Stacking of close-packed layers, with V₂, V₃, V₅ and V₆

An infinite stack of close-packed layers has each layer in position A, B or C, unlike the one below. Let δₖ be 1 if layers i − k and i have the same position, and 0 otherwise. The energy is the sum over i of w = V₂δ₂ + V₃δ₃ + V₅δ₅ + V₆δ₆. Bound the least energy per layer, E₀, over all sequences, for (V₂, V₃, V₅, V₆) = (8, 7, 2, 5), (2, −1, −1, 1) and (5, 6, 3, 5).

Call a layer h if its two neighbours have the same position, and c otherwise. Then δ₂ = 1 after h, δ₃ = 1 after cc, δ₅ = 1 after ccch, cchh, chhc, hccc or hhcc and δ₆ = 1 after ccccc, cchcc, chcch, chchh, chhhc, hcchc, hchch, hchhh, hhchc, hhhch or hhhhh. A sequence is a walk v → v′ on 16 states, the last four symbols, and w(x) is the cost of appending x. For any function u, u(v′) − u(v) telescopes, so E₀ ≥ min [w + u(v′) − u(v)] over all steps. Any cycle's mean cost is an upper bound, and the best u reaches the minimum mean cycle.

For (8, 7, 2, 5), no step is cheaper than appending c to ccch, so E₀ ≥ 0. Let fₖ(v) = min [w + fₖ₋₁(v′)], with f₀ = 0, be the least cost of k steps from v.

v | w(c) | w(h) | f₁ | f₂ | f₃ | f₄ | f₅
cccc | 12 | 10 | 10 | 10 | 18 | 18 | 25
ccch | 0 | 10 | 0 | 8 | 8 | 15 | 21
cchc | 12 | 8 | 8 | 8 | 15 | 21 | 28
cchh | 2 | 8 | 2 | 10 | 15 | 20 | 28
chcc | 9 | 13 | 9 | 16 | 19 | 26 | 27
chch | 0 | 13 | 0 | 7 | 13 | 20 | 26
chhc | 9 | 8 | 8 | 13 | 18 | 26 | 30
chhh | 5 | 8 | 5 | 8 | 17 | 25 | 30
hccc | 7 | 10 | 7 | 10 | 17 | 18 | 25
hcch | 5 | 10 | 5 | 12 | 13 | 20 | 26
hchc | 7 | 13 | 7 | 13 | 20 | 26 | 33
hchh | 2 | 13 | 2 | 10 | 15 | 20 | 28
hhcc | 9 | 8 | 8 | 13 | 19 | 21 | 27
hhch | 5 | 8 | 5 | 10 | 18 | 23 | 28
hhhc | 9 | 13 | 9 | 17 | 22 | 28 | 30
hhhh | 0 | 13 | 0 | 9 | 17 | 22 | 28

Cutting the walk into free pieces of k steps gives E₀ ≥ min fₖ/k = 0, 7/2, 8/3, 15/4, 21/5. Karp's algorithm finds the cycle (ccchch) = 18R, which gives E₀ ≤ 17/3, leaving gaps of 77%, 30%, 41%, 26%, 20%. Gaps are relative to the full range of the energy per layer, from the minimum to the maximum mean cycle, 22/3. Take u = min [fₖ − (17/3)k] over k = 0 to 5. Then no excess Δ = w + u(v′) − u(v) − 17/3 is negative:

v | u | Δ(c) | Δ(h)
cccc | −14/3 | 19/3 | 0
ccch | −9 | 0 | 29/3
cchc | −10/3 | 25/3 | 0
cchh | −11/3 | 0 | 8/3
chcc | −4/3 | 0 | 14/3
chch | −17/3 | 0 | 28/3
chhc | 0 | 5/3 | 1
chhh | −10/3 | 8/3 | 0
hccc | −14/3 | 4/3 | 0
hcch | −4 | 0 | 14/3
hchc | 0 | 0 | 5/3
hchh | −11/3 | 0 | 23/3
hhcc | −5/3 | 1/3 | 0
hhch | −4/3 | 2/3 | 0
hhhc | 0 | 5/3 | 6
hhhh | −17/3 | 0 | 22/3

Δ vanishes along chch → hchc → chcc → hccc → ccch → cchc → chch, which repeats (ccchch), the polytype 18R with layers ABCABACABCACBCABCB, so E₀ = (V₂ + V₃ + V₅)/3 = 17/3. No other cycle ties. A cheapest fault, …(ccchch) cccchch (ccchch)…, pays 4/3 on hccc → cccc. Now vary V₃ alone. As E₀ is concave, certificates at the crossings and limits (not shown) prove the whole table.

a ground state | E₀ | range
(c) = 3C | 5 + V₃ | V₃ ≤ −4
(cccch) = 10H | (17 + 3V₃)/5 | −4 ≤ V₃ ≤ −19/6
(cccchch) = 7H | (20 + 3V₃)/7 | −19/6 ≤ V₃ ≤ 5
(ccchch) = 18R | (10 + V₃)/3 | 5 ≤ V₃ ≤ 8
(chh) = 9R | 6 | V₃ ≥ 8

For (2, −1, −1, 1), no step is cheaper than appending c to chcc, so E₀ ≥ −1 − 1 = −2.

v | w(c) | w(h) | f₁ | f₂ | f₃ | f₄ | f₅
cccc | 0 | 1 | 0 | 0 | 0 | −1 | −3
ccch | 0 | 1 | 0 | 0 | −2 | −4 | −5
cchc | 0 | 2 | 0 | −2 | −3 | −3 | −3
cchh | −1 | 2 | −1 | −3 | −5 | −6 | −6
chcc | −2 | 3 | −2 | −3 | −3 | −3 | −3
chch | 0 | 3 | 0 | −1 | −3 | −4 | −4
chhc | −2 | 2 | −2 | −4 | −5 | −5 | −5
chhh | 1 | 2 | 1 | −1 | −3 | −4 | −4
hccc | −1 | 1 | −1 | −1 | −1 | −1 | −3
hcch | 1 | 1 | 1 | 0 | −2 | −4 | −5
hchc | −1 | 3 | −1 | −3 | −4 | −4 | −4
hchh | −1 | 3 | −1 | −3 | −5 | −6 | −6
hhcc | −2 | 2 | −2 | −3 | −3 | −3 | −3
hhch | 1 | 2 | 1 | 0 | −2 | −3 | −4
hhhc | −2 | 3 | −2 | −4 | −5 | −5 | −5
hhhh | 0 | 3 | 0 | −2 | −4 | −5 | −5

So E₀ ≥ min fₖ/k = −2, −2, −5/3, −3/2, −6/5. Karp's algorithm finds the cycle (cccchh) = 18R, which gives E₀ ≤ −2/3, leaving gaps of 36%, 36%, 27%, 23%, 15%. Gaps are relative to the full range, 11/3. Take u = min [fₖ + (2/3)k] over k = 0 to 5. Then no excess Δ = w + u(v′) − u(v) + 2/3 is negative:

v | u | Δ(c) | Δ(h)
cccc | 0 | 2/3 | 0
ccch | −5/3 | 4/3 | 0
cchc | −1 | 0 | 7/3
cchh | −10/3 | 0 | 14/3
chcc | −5/3 | 0 | 11/3
chch | −4/3 | 0 | 5/3
chhc | −3 | 0 | 5
chhh | −4/3 | 0 | 5/3
hccc | −1/3 | 0 | 1/3
hcch | −5/3 | 7/3 | 0
hchc | −2 | 0 | 13/3
hchh | −10/3 | 0 | 17/3
hhcc | −5/3 | 0 | 8/3
hhch | −2/3 | 1/3 | 0
hhhc | −3 | 0 | 6
hhhh | −7/3 | 0 | 11/3

Δ vanishes along cchh → chhc → hhcc → hccc → cccc → ccch → cchh, which repeats (cccchh), the polytype 18R with layers ABCABCBCABCACABCAB, so E₀ = (2V₂ + 3V₃ + 5V₅)/6 = −2/3. No other cycle ties. A cheapest fault, …(cccchh) ccchh (cccchh)…, pays 1/3 on hccc → ccch. Now vary V₅ alone.

a ground state | E₀ | range
(ccchh) = 5H | (2 + 5V₅)/5 | V₅ ≤ −7/5
(cccchh) = 18R | (1 + 5V₅)/6 | −7/5 ≤ V₅ ≤ −5/13
(cccch) = 10H | 2V₅/5 | −5/13 ≤ V₅ ≤ 0
(c) = 3C | 0 | V₅ ≥ 0

For (5, 6, 3, 5), no step is cheaper than appending c to ccch, so E₀ ≥ 0.

v | w(c) | w(h) | f₁ | f₂ | f₃ | f₄
cccc | 11 | 8 | 8 | 8 | 13 | 13
ccch | 0 | 8 | 0 | 5 | 5 | 11
cchc | 11 | 5 | 5 | 5 | 11 | 15
cchh | 3 | 5 | 3 | 8 | 10 | 16
chcc | 9 | 10 | 9 | 15 | 17 | 20
chch | 0 | 10 | 0 | 6 | 10 | 16
chhc | 9 | 5 | 5 | 10 | 13 | 18
chhh | 5 | 5 | 5 | 5 | 14 | 19
hccc | 6 | 8 | 6 | 8 | 13 | 13
hcch | 5 | 8 | 5 | 10 | 10 | 16
hchc | 6 | 10 | 6 | 10 | 16 | 20
hchh | 3 | 10 | 3 | 8 | 13 | 16
hhcc | 9 | 5 | 5 | 10 | 15 | 15
hhch | 5 | 5 | 5 | 8 | 13 | 18
hhhc | 9 | 10 | 9 | 14 | 18 | 23
hhhh | 0 | 10 | 0 | 9 | 14 | 18

So E₀ ≥ min fₖ/k = 0, 5/2, 5/3, 11/4. Karp's algorithm finds the cycle (chh) = 9R, which gives E₀ ≤ 13/3, leaving gaps of 65%, 28%, 40%, 24%. Gaps are relative to the full range, 20/3. Take u = min [fₖ − (13/3)k] over k = 0 to 4. Then no excess Δ = w + u(v′) − u(v) − 13/3 is negative:

v | u | Δ(c) | Δ(h)
cccc | −13/3 | 20/3 | 0
ccch | −8 | 0 | 26/3
cchc | −11/3 | 31/3 | 0
cchh | −3 | 5/3 | 0
chcc | 0 | 1/3 | 8/3
chch | −13/3 | 0 | 26/3
chhc | 0 | 7/3 | 0
chhh | −11/3 | 13/3 | 0
hccc | −13/3 | 5/3 | 0
hcch | −3 | 0 | 11/3
hchc | 0 | 5/3 | 4/3
hchh | −4/3 | 0 | 10/3
hhcc | −7/3 | 8/3 | 0
hhch | −2/3 | 4/3 | 0
hhhc | 0 | 7/3 | 5
hhhh | −13/3 | 0 | 17/3

Δ vanishes along hchh → chhc → hhch → hchh, which repeats (chh), the polytype 9R with layers ABCBCACAB, so E₀ = (2V₂ + V₅)/3 = 13/3. No other cycle ties. A cheapest fault, …(chh) cchhchh (chh)…, pays 7/3 on chhc → hhcc, 11/3 on hcch → cchh and 5/3 on cchh → chhc, or 23/3 in all. Now vary V₃ alone.

a ground state | E₀ | range
(c) = 3C | 5 + V₃ | V₃ ≤ −19/4
(cccchch) = 7H | (16 + 3V₃)/7 | −19/4 ≤ V₃ ≤ 4
(ccchch) = 18R | (8 + V₃)/3 | 4 ≤ V₃ ≤ 5
(chh) = 9R | 13/3 | V₃ ≥ 5